The scattering length of the finite-range potential r⁶(1 − r²) in the s wave, bounded by its Born series

In the continuum in three dimensions, H = −∇² + g v(r) (ħ = 1, mass ½), with v(r) = r⁶(1 − r²) for r < 1 and v = 0 beyond. At zero energy and ℓ = 0 the radial function R approaches 1 − a/r. How tightly do N Born terms confine a at g = −39 and g = 1000, and what changes with ℓ = 1?

Bounds are rounded outwards (lower ones down, upper ones up), as is the limit on the eigenvalues x, but coefficients in formulas go to the nearest. Percentages, except shares of μ, come from the printed numbers.

Expand R = Σ(−g)ⁿfₙ from the free solution f₀ = 1. Later orders are bounded and solve −fₙ₊₁″ − 2fₙ₊₁′/r = v fₙ with fₙ₊₁′(1) = −fₙ₊₁(1). Then a = m₀g − m₁g² + m₂g³ − …, with mₙ = fₙ₊₁(1).

v f₀ = r⁶ − r⁸
f₁ = 1/40 − r⁸/72 + r¹⁰/110
m₀ = 2/99 ≈ 0.02020202
v f₁ = r⁶/40 − r⁸/40 − r¹⁴/72 + 91r¹⁶/3960 − r¹⁸/110
f₂ = 1651/2851200 − r⁸/2880 + r¹⁰/4400 + r¹⁶/19584 − 91r¹⁸/1354320 + r²⁰/46200
m₁ = 104/223839 ≈ 0.0004646197
m₂ ≈ 0.00001071512, m₃ ≈ 2.471392×10⁻⁷, m₄ ≈ 5.700177×10⁻⁹, m₅ ≈ 1.314725×10⁻¹⁰, m₆ ≈ 3.032367×10⁻¹²

These are moments of a positive measure μ on the eigenvalues x of the Birman–Schwinger kernel K = √v (−∇²)⁻¹ √v, and a = ∫ g dμ/(1 + gx). Here Tr K = 1/40 = 0.025, which exceeds each x, so 0 < x < 1/40. For g > −40, Jensen's inequality for dμ shows that (2g/99)/(1 + 52g/2261) is below a for repulsion and above it for attraction. For x dμ it gives a ≤ 2g/99 − (104g²/223839)/(1 + 0.0230621g). For (1 − 40x)dμ, whose mean is (m₁ − 40m₂)/(m₀ − 40m₁) ≈ 0.0222695, it gives a ≥ 0.0148069g/(1 + 0.0222695g) + 0.00539517g/(1 + g/40). With m₀m₂ − m₁² ≈ 5.9562×10⁻¹⁰, m₀m₃ − m₁m₂ ≈ 1.4257×10⁻¹¹ and m₁m₃ − m₂² ≈ 1.1981×10⁻¹⁴, the two-point Gauss rule sharpens the first formula to (2g/99 + 0.0000189511g²)/(1 + 0.0239368g + 0.0000201151g²). Decimals are shown rounded, while these formulas, the Born sums and the bounds use unrounded ones. The tables use such rules for N moments, fixing nodes at the ends of the range as needed (Radau, Lobatto), and gaps are relative to a as found by direct integration.

At g = −39 the sector has no bound state, since 39 < 40:
N | Born sum | lower | upper | gap
1 | −0.7879 | −31.6 | −0.78 | 394%
2 | −1.495 | −29.1 | −7.64 | 274%
3 | −2.130 | −12.81 | −7.8142 | 64%
4 | −2.702 | −8.05 | −7.820316 | 2.9%
5 | −3.216 | −7.82118 | −7.82033800 | 0.011%
Direct integration (uncertified) gives −7.82033822, so the four-term sum misses by 65% and the Gauss rule by 0.00028%.

At g = 1000 the series diverges, its radius being below m₀/m₁ ≈ 43.48:
N | Born sum | lower | upper | gap
1 | 20.20 | 0.777 | 20.3 | 2240%
2 | −444.4 | 0.841 | 2.34 | 172%
3 | 10270 | 0.843 | 0.893 | 5.7%
4 | −236900 | 0.86906 | 0.892 | 2.6%
5 | 5463000 | 0.86910 | 0.87013 | 0.12%
6 | −1.260×10⁸ | 0.8699134 | 0.87012 | 0.024%
7 | 2.906×10⁹ | 0.8699138 | 0.86992259 | 0.0010%
Direct integration (uncertified) gives 0.86992169, so the upper bound has 96% of the slack at N = 4. The hard sphere's a ≤ 1 beats the upper bound up to N = 2.

With ℓ = 1, R approaches r − a/r², R/r = Σ(−g)ⁿfₙ, f₀ = 1 and −fₙ₊₁″ − 4fₙ₊₁′/r = v fₙ with fₙ₊₁′(1) = −3fₙ₊₁(1):
v f₀ = r⁶ − r⁸
f₁ = 1/120 − r⁸/88 + r¹⁰/130
m₀ = 2/429 ≈ 0.004662005
v f₁ = r⁶/120 − r⁸/120 − r¹⁴/88 + 109r¹⁶/5720 − r¹⁸/130
f₂ = 709/12355200 − r⁸/10560 + r¹⁰/15600 + r¹⁶/26752 − 109r¹⁸/2162160 + r²⁰/59800
m₁ = 40/1312311 ≈ 0.00003048058
m₂ ≈ 2.031225×10⁻⁷, m₃ ≈ 1.356172×10⁻⁹
Now Tr K = 1/120 ≈ 0.0083333, so 0 < x < 1/120. For g > −120, 0.00371346g/(1 + 0.00607952g) + 0.000948541g/(1 + g/120) ≤ a ≤ 2g/429 − (40g²/1312311)/(1 + 23131g/3471039). At g = −39 that is −0.24464 ≤ a ≤ −0.244459, around the integrated −0.244470480, a gap of 0.074% instead of 64%. The Gauss rule (2g/429 + 3.70069×10⁻⁶ g²)/(1 + 0.00733188g + 4.36668×10⁻⁶ g²) gives a ≤ −0.244470440. Numerically, the largest x is 1/149.7 instead of 1/43.36, and its share of μ 98% instead of 99.7%.